Two-electron density-matrix bounds for triplet CrF₂, (10e, 9o)

The model geometry, chosen for the triplet, is linear, with these bond lengths in Å: each Cr–F 1.74. H is the Coulomb Hamiltonian of 10 electrons in the 9 natural orbitals of a ³B₂g CASSCF/cc-pVDZ solution, with 16 inner orbitals (5 ag, 5 b₁u, 3 b₂u, 3 b₃u) kept full. This finite model is defined by its integrals in double precision, and its lower bounds say nothing about the continuum.

Orbitals (D2h labels; main atomic weights; outer means beyond the valence shells):
1 (b₃g): π(Cr–F); F 2p 94%
2 (b₂g): π(Cr–F); F 2p 93%
3 (ag): σ(Cr–F); F 2p 88%, Cr 3d 10%
4 (ag): Cr 3d
5 (b₃g): Cr 3dπ
6 (b₁g): Cr 3dδ
7 (b₂g): Cr 3dπ
8 (ag): on Cr; Cr 3d 83%
9 (ag): outer Cr d

The determinant Φ with occupations |222211000⟩ and unpaired spins up lies at −1242.2324 hartree. E is H's lowest triplet eigenvalue, in millihartree (mEh) from there, and −E will be called the correlation energy. How closely does each positivity condition bound E, and what does it forbid?

Energy bounds are rounded outwards (lower ones down, upper ones up). The gaps and percentages that follow come from the printed numbers, and are rounded down where marked ≥.

⟨H⟩ is linear in the one- and two-electron density matrices (the moments), so its minimum under conditions that every state obeys is a lower bound, here certified in interval arithmetic. The minimizing moments are called the optimum. With annihilators a, occupations n = a†a and their total N, ⟨B†B⟩ ≥ 0 for any linear combination B of monomials aa (D), a†a† (Q) or a†a (G). For aaa (T1) or a†aa (T2), the three-electron terms cancel in ⟨B†B + BB†⟩ ≥ 0. T2′ is ⟨B†B + CC†⟩ ≥ 0, where C is of type a†aa and B adds single annihilators to it. The moments are averaged over the triplet (Ψ's below, too), and obey the sum rules ⟨S²⟩ = 2 and ⟨X(N − 10)⟩ = 0 for X = 1 or a†a. So the 10 electrons form 14 singlet and 31 triplet pairs, and the 8 holes 9 and 19. The 498 distinct moments fill blocks of these sizes.
operators | Ag | B₁g | B₂g | B₃g
D, Q, spin 0 | 17 | 8 | 10 | 10
D, Q, spin 1 | 8 | 8 | 10 | 10
G, spin 0 | 25 | 16 | 20 | 20
G, spin 1 | 25 | 16 | 20 | 20
T1, spin 1/2 | 64 | 56 | 60 | 60
T1, spin 3/2 | 16 | 24 | 22 | 22
T2, spin 1/2 | 196 | 169 | 182 | 182
T2, spin 3/2 | 80 | 80 | 82 | 82

H couples Φ by V = 16 mEh to a function with occupations |222200110⟩ that lies Δ = 49 above it, so those two alone reach about Δ/2 − √(V² + Δ²/4) = −4.8. Full CI (1,900 ³B₂g functions) gives a state Ψ with the leading weights |222211000⟩ 0.842, |222200110⟩ 0.053, |222011200⟩ 0.030, |222011020⟩ 0.022, |222120100⟩ 0.020, |222102100⟩ 0.0076 and occupations 1.998, 1.996, 1.994, 1.838, 0.958, 0.934, 0.150, 0.114, 0.019. Another triplet lies only about 10 mEh higher, so an optimum may resemble a mixture of states more than Ψ. Ψ proves E ≤ −40.88 and is numerically exact, so a lower bound's gap to that is its own slack. Among cheaper upper bounds, CISD (146 functions) gives −38.5, CISDT (618 functions) gives −39.92 and CISDTQ (1,332 functions) gives −40.85, with excitations counted by orbital occupations.

In the ladder, Pauli caps each spin orbital at one electron. An eigenvalue is the least value of a condition's mean square over B with coefficients of norm 1, and the last column has those below −10⁻⁵ of the next two conditions, at each optimum.
conditions | E ≥ | gap | gap over −E | seconds | eigenvalues
D | −6476 | 6435.12 | 15741% | 0.2 | Q −4.0, G −20
D+Pauli | −5941 | 5900.12 | 14433% | 0.2 | Q −1.0, G −7.5
DQ | −532 | 491.12 | 1201% | 0.2 | G −1.4, T1 −0.42
DG | −78.1 | 37.22 | 91% | 0.3 | Q −0.075, T1 −0.12
DQG | −72.2 | 31.32 | 77% | 0.4 | T1 −0.096, T2 −0.19
DQG+T1 | −65.4 | 24.52 | 60% | 1.2 | T2 −0.093, T2′ −0.12
DQG+T2 | −51.34 | 10.46 | 26% | 6.6 | T1 −0.011, T2′ −0.010
DQG+T1+T2 | −51.11 | 10.23 | 25% | 6.0 | T2′ −0.011
DQG+T1+T2′ | −45.63 | 4.75 | 12% | 6.5 | –

D alone lets orbital 1 [π(Cr–F)] hold 4.86 electrons, and Pauli closes 8.3% of the D gap.

The D+Pauli optimum violates Q, for example on orbital 1 [π(Cr–F)]. For B = a†₁↑a†₁↓, B†B = (1−n₁↑)(1−n₁↓) = 1 − n₁↑ − n₁↓ + n₁↑n₁↓ has the rounded mean 0.000 in Ψ, but −0.997 in that optimum. In all, Q closes 92% of the D+Pauli gap. Imposing this inequality alone gives E ≥ −5901, or 0.7% of the gain from Q.

The DQ optimum violates G, for example on orbitals 2 [π(Cr–F)] and 4 [Cr 3d]. For B = a†₂↑a₄↓, B†B = (1−n₂↑)n₄↓ = n₄↓ − n₂↑n₄↓ has the mean 0.002 in Ψ, but −0.304 in that optimum. In all, G closes 94% of the DQ gap. Imposing this inequality alone gives E ≥ −529, or 0.7% of the gain from G. All of G on these 2 orbitals gives E ≥ −528, or 0.9% of that gain.

The DG optimum violates Q, for example on orbitals 4 [Cr 3d] and 6 [Cr 3dδ]. Take B₁ = a†₄↑a†₆↓ and B₂ = a†₄↓a†₆↑.
rounded mean of | Ψ | DG
B₁†B₁ = (1−n₄↑)(1−n₆↓) = 1 − n₄↑ − n₆↓ + n₄↑n₆↓ | 0.044 | 0.037
B₂†B₂ = (1−n₄↓)(1−n₆↑) = 1 − n₄↓ − n₆↑ + n₄↓n₆↑ | 0.044 | 0.037
B₁†B₂ = a₆↓a₄↑a†₄↓a†₆↑ = a†₄↓a†₆↑a₆↓a₄↑ | −0.002 | 0.092
In the last column the cross term's size exceeds the Cauchy–Schwarz limit √(0.037×0.037) = 0.037. For B = B₁ − B₂, ⟨B†B⟩ = 0.037 + 0.037 − 2×0.092 = −0.110, against 0.092 in Ψ. In all, Q closes 16% of the DG gap. Imposing this 2×2 block alone gains next to nothing. All of Q on these 2 orbitals gains next to nothing.

The DQG optimum violates T1, for example on orbitals 4 [Cr 3d] and 6 [Cr 3dδ]. For B = a₆↓a₆↑a₄↑ (braces are anticommutators), {B†, B} = n₄↑n₆↑n₆↓ + (1−n₄↑)(1−n₆↑)(1−n₆↓) = 1 − n₄↑ − n₆↑ − n₆↓ + n₄↑n₆↑ + n₄↑n₆↓ + n₆↑n₆↓ has the mean 0.015 in Ψ, but −0.020 in that optimum. In all, T1 closes 22% of the DQG gap. Imposing this inequality alone gains next to nothing. All of T1 on these 2 orbitals gains next to nothing.

The DQG optimum violates T2, for example on orbitals 4 [Cr 3d] and 5 [Cr 3dπ]. Take B₁ = n₄↓a₄↑, B₂ = n₅↑a₄↑, B₃ = n₅↓a₄↑ and B₄ = a†₄↓a₅↓a₅↑.
rounded mean of | Ψ | DQG
{B₁†, B₁} = n₄↑n₄↓ + (1−n₄↑)n₄↓ = n₄↓ | 0.919 | 0.688
{B₂†, B₂} = n₄↑n₅↑ + (1−n₄↑)n₅↑ | 0.479 | 0.385
{B₃†, B₃} = n₄↑n₅↓ + (1−n₄↑)n₅↓ | 0.479 | 0.385
{B₄†, B₄} = (1−n₄↓)n₅↑n₅↓ + n₄↓(1−n₅↑)(1−n₅↓) | 0.068 | 0.111
{B₁†, B₂} = n₄↑n₄↓n₅↑ + (1−n₄↑)n₄↓n₅↑ = n₄↓n₅↑ | 0.436 | 0.326
{B₁†, B₃} = n₄↑n₄↓n₅↓ + (1−n₄↑)n₄↓n₅↓ = n₄↓n₅↓ | 0.437 | 0.290
{B₁†, B₄} = a†₄↑a†₄↓a₄↓a†₄↓a₅↓a₅↑ = a†₄↑a†₄↓a₅↓a₅↑ | 0.001 | −0.121
{B₂†, B₃} = n₄↑n₅↑n₅↓ + (1−n₄↑)n₅↑n₅↓ = n₅↑n₅↓ | 0.022 | 0.039
{B₂†, B₄} = a†₄↓a₅↓a₅↑a†₄↑a†₅↑a₅↑ = −a†₄↑a†₄↓a₅↓a₅↑ | −0.001 | 0.121
{B₃†, B₄} = a†₄↓a₅↓a₅↑a†₄↑a†₅↓a₅↓ = −a†₄↑a†₄↓a₅↓a₅↑ | −0.001 | 0.121
For B = B₁ − B₂ − B₃ + B₄, the last column gives ⟨B†B + BB†⟩ = 0.688 + 0.385 + 0.385 + 0.111 − 2×0.326 − 2×0.290 − 2×0.121 + 2×0.039 − 2×0.121 − 2×0.121 = −0.311, against 0.249 in Ψ. In all, T2 closes 67% of the DQG gap. Imposing this 4×4 block alone gives E ≥ −72.0, or 1.0% of the gain from T2. All of T2 on these 2 orbitals gives E ≥ −72.0, or 1.0% of that gain.

The DQG+T1 optimum violates T2, for example on orbitals 5 [Cr 3dπ] and 9 [outer Cr d]. For B = a†₉↓a₉↑a₅↑, {B†, B} = n₅↑n₉↑(1−n₉↓) + (1−n₅↑)(1−n₉↑)n₉↓ = n₉↓ + n₅↑n₉↑ − n₅↑n₉↓ − n₉↑n₉↓ has the mean 0.003 in Ψ, but −0.003 in that optimum. In all, T2 closes 58% of the DQG+T1 gap. Imposing this inequality alone gains next to nothing. All of T2 on these 2 orbitals gains next to nothing.

T2′ closes 54% of the DQG+T1+T2 gap. Its eigenvalue −0.011 at that optimum belongs to B = 0.49 a₈↑ − 0.33 a₉↑ − 0.27 a₃↑ + 0.23 n₇↑a₄↑ + 0.22 a†₈↓a₆↓a₆↑ + …

The optima's moments, here and above, are uncertified. In this selection, n with no arrow counts both spins, and S is an orbital's spin.
rounded mean of | Ψ | DQG+T1+T2′ | DQG+T1 | DQG | DQ
n₁ | 1.998 | 1.997 | 1.996 | 1.996 | 1.624
n₂ | 1.996 | 1.995 | 1.995 | 1.994 | 1.635
n₃ | 1.994 | 1.994 | 1.993 | 1.991 | 1.697
n₄ | 1.838 | 1.685 | 1.433 | 1.376 | 1.227
n₅ | 0.958 | 0.890 | 0.762 | 0.769 | 0.899
n₆ | 0.934 | 0.950 | 0.970 | 0.976 | 0.981
n₇ | 0.150 | 0.275 | 0.489 | 0.514 | 0.861
n₈ | 0.114 | 0.197 | 0.341 | 0.364 | 0.801
n₉ | 0.019 | 0.018 | 0.020 | 0.020 | 0.274
a†₇↑a†₇↓a₄↓a₄↑ | −0.160 | −0.118 | −0.087 | −0.089 | −0.007
a†₈↑a†₈↓a₄↓a₄↑ | −0.137 | −0.108 | −0.129 | −0.149 | −0.044
a†₉↑a†₉↓a₄↓a₄↑ | −0.071 | −0.059 | −0.061 | −0.060 | −0.105
S₅·S₆ | 0.224 | 0.136 | 0.103 | 0.145 | 0.206
S₇·S₈ | 0.014 | 0.006 | 0.039 | 0.039 | 0.384

So −45.63 ≤ E ≤ −40.88. CISD provably holds at least 38.5/72.2 ≥ 53.3% of the correlation energy by DQG, and 38.5/45.63 ≥ 84.3% by DQG+T1+T2′.